Which solvable potential comes closest to the Gaussian-screened Coulomb potential?

In the continuum in three dimensions, H = −½∇² + V(r) in atomic units, with V(r) = −e^(−0.0002r²)/r. With n radial nodes, bound the levels (n = 0, ℓ = 0), (n = 0, ℓ = 1), (n = 1, ℓ = 0) and (n = 0, ℓ = 2) by pointwise comparison with solvable potentials. Errors, in brackets, are relative to the binding energy.

Bounds are rounded outwards (lower ones down, upper ones up). Errors and the gap come from the printed numbers.

Let U be V plus the centrifugal term. If U − W ≥ c everywhere, min–max puts each level above c plus W's level, and U − W ≤ c puts it below. Each c is proved in interval arithmetic, for rounded parameters. Only some of the forms tried are listed. On each side the last is the best, leaving aside any that barely improves on a simpler one or whose fitted range far exceeds the state's radius. Errors are measured from the middle of the node count's interval.

For n = 0, ℓ = 0, U = −e^(−0.0002r²)/r, and a validated node count gives −0.4997003 < E < −0.4997002.
- The Coulomb form, W = ½[s(s − 1)/r² − b/r], has the level ½[−b²/(2n + 2s)²]. With s = 1 and b = 2: W = −1/r and U − W ≥ 0, tightest at r = 0. Adding ½[−(2/2)²] ≈ −0.500000 gives E ≥ −0.50000 (0.060%).
- From below, the search found no gain, after rounding, from moving s away from 1 in the Coulomb form.
- Coulomb, with s = 1 and b = 2: W = −1/r and U − W ≤ 0.00903, tightest at r ≈ 79. Adding ½[−(2/2)²] ≈ −0.50000 gives E ≤ −0.4909 (1.8%).
- Kratzer, with s = 1.01 and b = 2.03: W = 0.00505/r² − 1.015/r and U − W ≤ 0.01128, tightest at r ≈ 0.68. Adding ½[−(2.03/2.02)²] ≈ −0.50496 gives E ≤ −0.4936 (1.2%).
- The trigonometric Rosen–Morse form, W = ½[s(s − 1)α²/sin²(αr) − bα cot(αr)], has the level ½[−b²/(2n + 2s)² + α²(n + s)²] inside a wall at π/α. With α = 0.025, s = 1 and b = 2: W = −0.025 cot(0.025r) and U − W ≤ 0, tightest at r = 0. Adding ½[0.025² − (2/2)²] ≈ −0.4996875 gives E ≤ −0.499687 (0.0027%).
The gap is 0.063%. This is how far the two best curves lie from U:
r | 0.28 | 0.66 | 1.3 | 2.4 | 3.8
probability inside r | 2% | 15% | 48% | 86% | 98%
Coulomb, below | 0.000056 | 0.000132 | 0.000260 | 0.000480 | 0.000759
trigonometric Rosen–Morse, above | 0.000002 | 0.000006 | 0.000011 | 0.000020 | 0.000033

For n = 0, ℓ = 1, U = −e^(−0.0002r²)/r + 1/r², and a validated node count gives −0.1240065 < E < −0.1240064.
- Coulomb, with s = 2 and b = 2: W = 1/r² − 1/r and U − W ≥ 0, tightest at r = 0 and ∞. Adding ½[−(2/4)²] ≈ −0.125000 gives E ≥ −0.12500 (0.80%).
- Kratzer, with s = 1.99 and b = 1.98: W = 0.98505/r² − 0.99/r and U − W ≥ −0.001116, tightest at r ≈ 2.6. Adding ½[−(1.98/3.98)²] ≈ −0.123747 gives E ≥ −0.12487 (0.70%).
- Coulomb, with s = 2 and b = 2: W = 1/r² − 1/r and U − W ≤ 0.00903, tightest at r ≈ 79. Adding ½[−(2/4)²] ≈ −0.12500 gives E ≤ −0.1159 (6.5%).
- Kratzer, with s = 2.06 and b = 2.12: W = 1.0918/r² − 1.06/r and U − W ≤ 0.01043, tightest at r ≈ 3.2. Adding ½[−(2.12/4.12)²] ≈ −0.13239 gives E ≤ −0.1219 (1.7%).
- Trigonometric Rosen–Morse, with α = 0.024, s = 2 and b = 2: W = 0.000576/sin²(0.024r) − 0.024 cot(0.024r) and U − W ≤ −0.0001413, tightest at r ≈ 9.6. Adding ½[0.048² − (2/4)²] ≈ −0.1238480 gives E ≤ −0.123989 (0.014%).

For n = 1, ℓ = 0, U = −e^(−0.0002r²)/r, and a validated node count gives −0.1238091 < E < −0.1238090.
- Coulomb, with s = 1 and b = 2: W = −1/r and U − W ≥ 0, tightest at r = 0 and ∞. Adding ½[−(2/4)²] ≈ −0.12500 gives E ≥ −0.1250 (0.96%).
- Coulomb, with s = 1 and b = 2: W = −1/r and U − W ≤ 0.00903, tightest at r ≈ 79. Adding ½[−(2/4)²] ≈ −0.12500 gives E ≤ −0.1159 (6.4%).
- Kratzer, with s = 1.02 and b = 2.04: W = 0.0102/r² − 1.02/r and U − W ≤ 0.01001, tightest at r ≈ 1.0 and 78. Adding ½[−(2.04/4.04)²] ≈ −0.12749 gives E ≤ −0.1174 (5.2%).
- Trigonometric Rosen–Morse, with α = 0.024, s = 1 and b = 2: W = −0.024 cot(0.024r) and U − W ≤ 0.0000528, tightest at r ≈ 9.9. Adding ½[0.048² − (2/4)²] ≈ −0.1238480 gives E ≤ −0.123795 (0.011%).

For n = 0, ℓ = 2, U = −e^(−0.0002r²)/r + 3/r², and a validated node count gives −0.0535086 < E < −0.0535085.
- Kratzer, with s = 2.93 and b = 1.93: W = 2.82745/r² − 0.965/r and U − W ≥ −0.000108, tightest at r ≈ 7.5. Adding ½[−(1.93/5.86)²] ≈ −0.054236 gives E ≥ −0.05435 (1.6%).
- The Eckart form, W = ½[s(s − 1)α²/sinh²(αr) − bα coth(αr)], has the level ½[−b²/(2n + 2s)² − α²(n + s)²] if b > 2α(n + s)². With α = 0.0035, s = 3 and b = 2.03: W = 0.00003675/sinh²(0.0035r) − 0.0035525 coth(0.0035r) and U − W ≥ 0.003499, tightest at r ≈ 8.7. Adding ½[−(2.03/6)² − 0.0105²] ≈ −0.057290 gives E ≥ −0.05380 (0.54%).
- Coulomb, with s = 3 and b = 2: W = 3/r² − 1/r and U − W ≤ 0.00903, tightest at r ≈ 79. Adding ½[−(2/6)²] ≈ −0.05556 gives E ≤ −0.0465 (13%).
- Kratzer, with s = 3.16 and b = 2.25: W = 3.4128/r² − 1.125/r and U − W ≤ 0.010831, tightest at r ≈ 7.2. Adding ½[−(2.25/6.32)²] ≈ −0.063373 gives E ≤ −0.05254 (1.8%).
- Trigonometric Rosen–Morse, with α = 0.023, s = 3 and b = 2: W = 0.001587/sin²(0.023r) − 0.023 cot(0.023r) and U − W ≤ −0.0002705, tightest at r ≈ 17. Adding ½[0.069² − (2/6)²] ≈ −0.0531751 gives E ≤ −0.053445 (0.12%).

By these comparisons, the step from (n = 0, ℓ = 1) up to (n = 1, ℓ = 0) is between −0.0011 and 0.0011, which leaves their order open.